Moment hierarchy for a compass-type model on the rhombus-decorated honeycomb lattice, K = (−1, −1, −1)

Spins 1/2 with Pauli matrices σ = (X, Y, Z) sit on the infinite honeycomb lattice with every bond replaced by two paths of two bonds. Its 2D cell has eight sites (A1, A2, B1 to B4, C1, C2), and B3(1,0) is B3 shifted by (1,0) cells. Each cell's twelve bonds form three symmetry classes:
class 1, K₁ = −1: x-bonds A1–B3, A2–B2; y-bonds A1–B4, A2–B1 (making three-site paths)
class 2, K₂ = −1: z-bonds A1–B1, A1–B2, A2–B3(1,0), A2–B4(1,0) (making three-site paths)
class 3, K₃ = −1: x-bonds A1–C1, A2–C2; y-bonds A1–C2(0,−1), A2–C1(0,1) (making squares)
H = Σ K σᵞᵢσᵞⱼ counts each bond once. Here γ is the bond's own axis. Bound the ground-state energy per site, e.

Bounds and proved ranges are rounded outwards (lower ends down, upper ends up). Gaps and percentages come from the printed numbers.

Let k₁, k₂, k₃ be the means of ⟨σᵞσᵞ⟩ over each class. Then e = −0.5 k₁ − 0.5 k₂ − 0.5 k₃. A symmetry that permutes the bonds' axes permutes X, Y and Z with them, by a rotation that includes time reversal if the permutation is odd. Squares give a first bound. Products are symmetrized, so that anticommuting strings cancel, and a string outside H is bounded by ±1.
Call A1 site 0 and B3, B4, B1, B2, C1, C2(0,−1) sites 1 to 6, with T₁ = X₀X₁+Y₀Y₂, T₂ = Z₀Z₃+Z₀Z₄ and T₃ = X₀X₅+Y₀Y₆. For V = −3.5 + T₁ + T₂ + T₃,
  0 ≤ V² = 12.25 − 7T₁ − 7T₂ − 7T₃ + T₁² + 2T₁T₂ + 2T₁T₃ + T₂² + 2T₂T₃ + T₃².
On average T₁ = 2k₁, T₂ = 2k₂, T₃ = 2k₃, T₁² = 2, T₁T₂ = 0, T₁T₃ ≤ 2, T₂² ≤ 4, T₂T₃ = 0 and T₃² = 2, so −14k₁ − 14k₂ − 14k₃ ≥ −24.25.
Multiplying by 1/28 gives e ≥ −0.8661.

Any state bounds e from above. These repeat a unit along the given cell vectors, perhaps with commuting or disjoint gates on top, so that interval arithmetic can evaluate them on the infinite lattice.
optimized unit | repeated by | e ≤
eight unentangled spins | (1,0) (0,1) | −0.6123
eight spins with 12 commuting gates exp(−iθSᶻSᶻ), one a bond, in local axes | (1,0) (0,1) | −0.7080
one 16-site cluster | (1,1) (1,−1) | −0.7206
one 16-site cluster joined by three 4-site gates | (1,1) (1,−1) | −0.7339

The matrix ⟨P†Q⟩ over any list of operators is positive semidefinite in every state. A ground state averaged over symmetries keeps its energy, so entries can be equated under translations and 4 point operations, and many vanish or coincide by spin symmetries and time reversal. Optimizing over the remaining entries, or moments, is a semidefinite program, whose dual certificate is verified in interval arithmetic. Lists are centred on A1, B1 and C1, with 1 included, and reach is the sum of an operator's sites' distances from the centre, in bonds. For example, with A1, B3, B4, B1 as sites 0 to 3, the matrix's real part includes
P \ Q | X₀ | X₁ | iY₀Z₃ | iZ₀Y₂
X₀ | 1 | k₁ | −k₂ | k₁
X₁ | k₁ | 1 | 0 | 0
iY₀Z₃ | −k₂ | 0 | 1 | 0
iZ₀Y₂ | k₁ | 0 | 0 | 1

rung | operators added (how many at each centre) | moments | e ≥ | relative gap to −0.7339 | uncertified k₁, k₂, k₃ | seconds
1 | X, Y, Z to reach 1 (21+9+9); H's own bond strings to reach 1 (6+2+2) | 5 | −0.8661 | 18% | 0.58, 0.58, 0.58 | <0.1
2 | X, Y, Z to reach 8 (309+342+342); H's own bond strings to reach 15 (144+144+144) | 813 | −0.8661 | 18% | 0.58, 0.58, 0.58 | 2
3 | other Pauli strings on bonds to reach 15 (1152+1152+1152) | 827 | −0.8184 | 12% | 0.54, 0.55, 0.55 | 2
4 | products of spins two steps apart to reach 4 (378+306+306) | 1212 | −0.7863 | 7.1% | 0.51, 0.54, 0.52 | 3
5 | three-spin products to reach 4 (648+324+324) | 1360 | −0.7669 | 4.5% | 0.49, 0.53, 0.51 | 5
6 | products of spins two steps apart to reach 14 (2808+2790+2790); three-spin products to reach 13 (3564+3348+3348) | 4384 | −0.7641 | 4.1% | 0.49, 0.53, 0.51 | 48
Three-spin products live on connected triples.

Starting from rung 5's −0.7669, each group of operators is either dropped or extended by one shell, and the extensions' gains were used to choose rung 6:
operators | e ≥ if dropped | next reach (how many) | moments | e ≥ if extended
X, Y, Z | −0.7675 | not run | – | –
H's own bond strings | −0.7682 | not run | – | –
other Pauli strings on bonds | −0.7676 | not run | – | –
products of spins two steps apart | −0.7740 | 6 (594+594+594) | 1448 | −0.7644
three-spin products | −0.7863 | 5 (648+864+864) | 1647 | −0.7667
Dropping three-spin products costs most, 0.0194 or 59% of that rung's gap. Of the extensions that were run, that of products of spins two steps apart gains most, 0.0025 or 7.6% of that rung's gap. Adding other Pauli strings on bonds gained 0.0477 at first, but only 0.0007 of that is lost by dropping them now.

Rung 6 raises the −0.8661 worked out above to −0.7641, with a separate certificate that isn't printed. So −0.7641 ≤ e ≤ −0.7339, which is 0.1216 to 0.1518 below the unentangled state's −0.6123. Diagonalizing 16 sites with periods (1,0) (1,−2) gives an uncertified −0.7558. Minimizing and maximizing a mean under rung 5 and e ≤ −0.7339 bounds it too.
symmetry-averaged mean | rung 6, uncertified | best trial state | proved range
k₁ | 0.489 | 0.473 | 0.308 to 0.632
k₂ | 0.526 | 0.501 | 0.278 to 0.734
k₃ | 0.513 | 0.494 | 0.366 to 0.607

At other values of K₂, rung 5 and a state with commuting gates, its repeating unit and angles chosen afresh for each row, give these bounds, beside the rung's uncertified means:
K₂ | e ≥ | e ≤ | relative gap | k₁ | k₂ | k₃
−1.75 | −1.0112 | −0.9921 | 1.9% | 0.28 | 0.79 | 0.35
−1.5 | −0.9184 | −0.8864 | 3.6% | 0.37 | 0.69 | 0.43
−1.25 | −0.8378 | −0.7890 | 6.2% | 0.44 | 0.60 | 0.48
−0.75 | −0.7076 | −0.6728 | 5.2% | 0.56 | 0.42 | 0.55
−0.5 | −0.6643 | −0.6480 | 2.5% | 0.62 | 0.27 | 0.58
0 | −0.6317 | −0.6284 | 0.53% | 0.67 | 0.00 | 0.59